A Coulomb centre in an anisotropic trap

(a) A particle in three dimensions has H = p₁² + p₂² + p₃² − 2/r + 4x² + z²/16, with ħ = 1 and momenta p₁, p₂, p₃ along x, y, z. Enclose its lowest energy E₀.
(b) As in (a), with H = p₁² + p₂² + p₃² − 2/r + 4x² + y² + z²/16.

Bounds are rounded outwards (lower ones down, upper ones up). Gaps and percentages come from the rounded numbers as printed.

(a) Split the coefficient of pᵢ² as sᵢ² + tᵢ². Expanding Σ‖(sᵢ∂ᵢ + κxᵢ/r)ψ‖² ≥ 0 gives Σsᵢ²pᵢ² ≥ (κ/r)Σsᵢ(1 − xᵢ²/r²) − κ², and the last sum is at least that of the two smallest sᵢ, so κ can be set to cancel the Coulomb term. The rest of each kinetic term goes to the trap, as t²p² + w²x² ≥ tw.

All of the kinetic energy: s = (1, 1, 1) needs κ = 2/(1 + 1) = 1, so E₀ ≥ −1.

One share for all axes: s = (4/5, 4/5, 4/5) leaves t = (3/5, 3/5, 3/5), and needs κ = 2/(4/5 + 4/5) = 5/4, so E₀ ≥ −25/16 + 6/5 + 3/20 = −17/80 > −0.22.

A share for each axis: s = (3/5, 1, 1) leaves t = (4/5, 0, 0), and needs κ = 2/(3/5 + 1) = 5/4, so E₀ ≥ −25/16 + 8/5 = 3/80 > 0.03.

A radial state sees the averages over the axes, (−∇² + V) with V = 65r²/48 − 2/r; call the bracket's lowest level ε. Take ψ = (1 + 5r/2)φ with φ = e^(−5r/2), so that ψ′/φ = −25r/4. Averaging over the normalized φ², ⟨rⁿ⁺¹⟩/⟨rⁿ⟩ = (n + 3)/5, so ⟨1/r⟩ = 5/2, ⟨r⟩ = 3/5, ⟨r²⟩ = 12/25, ⟨r³⟩ = 12/25 and ⟨r⁴⟩ = 72/125. Then
  norm = ⟨25r²/4 + 5r + 1⟩ = 3 + 3 + 1 = 7
  kinetic = ⟨625r²/16⟩ = 75/4
  potential = ⟨1625r⁴/192 + 325r³/48 + 65r²/48 − 25r/2 − 10 − 2/r⟩ = 39/8 + 13/4 + 13/20 − 15/2 − 10 − 5 = −549/40
and ε ≤ (75/4 − 549/40)/7 = 201/280 < 0.72. Hence E₀ ≤ ε ≤ 201/280 < 0.72.

So 0.03 ≤ E₀ ≤ 0.72, a gap of 30% of the kinetic energy (2.28). Numerically (uncertified) E₀ ≈ 0.341. On the same scale the lower bounds −1.00, −0.22 and 0.03 miss it by 59%, 25% and 14%, and the upper by 17%.

(b) All of the kinetic energy: s = (1, 1, 1) needs κ = 2/(1 + 1) = 1, so E₀ ≥ −1.

One share for all axes: s = (4/5, 4/5, 4/5) leaves t = (3/5, 3/5, 3/5), and needs κ = 2/(4/5 + 4/5) = 5/4, so E₀ ≥ −25/16 + 6/5 + 3/5 + 3/20 = 31/80 > 0.38.

A radial state sees the averages over the axes, (−∇² + V) with V = 27r²/16 − 2/r; call the bracket's lowest level ε. Take ψ = (1 + 2r)φ with φ = e^(−5r/2), so that ψ′/φ = −5r − 1/2. Averaging over the normalized φ², ⟨rⁿ⁺¹⟩/⟨rⁿ⟩ = (n + 3)/5, so ⟨1/r⟩ = 5/2, ⟨r⟩ = 3/5, ⟨r²⟩ = 12/25, ⟨r³⟩ = 12/25 and ⟨r⁴⟩ = 72/125. Then
  norm = ⟨4r² + 4r + 1⟩ = 48/25 + 12/5 + 1 = 133/25
  kinetic = ⟨25r² + 5r + 1/4⟩ = 12 + 3 + 1/4 = 61/4
  potential = ⟨27r⁴/4 + 27r³/4 + 27r²/16 − 8r − 8 − 2/r⟩ = 486/125 + 81/25 + 81/100 − 24/5 − 8 − 5 = −4931/500
and ε ≤ (61/4 − 4931/500)/(133/25) = 1347/1330 < 1.02. Hence E₀ ≤ ε ≤ 1347/1330 < 1.02.

So 0.38 ≤ E₀ ≤ 1.02, a gap of 23% of the kinetic energy (2.73). Numerically (uncertified) E₀ ≈ 0.744. On the same scale the lower bounds −1.00 and 0.38 miss it by 64% and 13%, and the upper by 10%.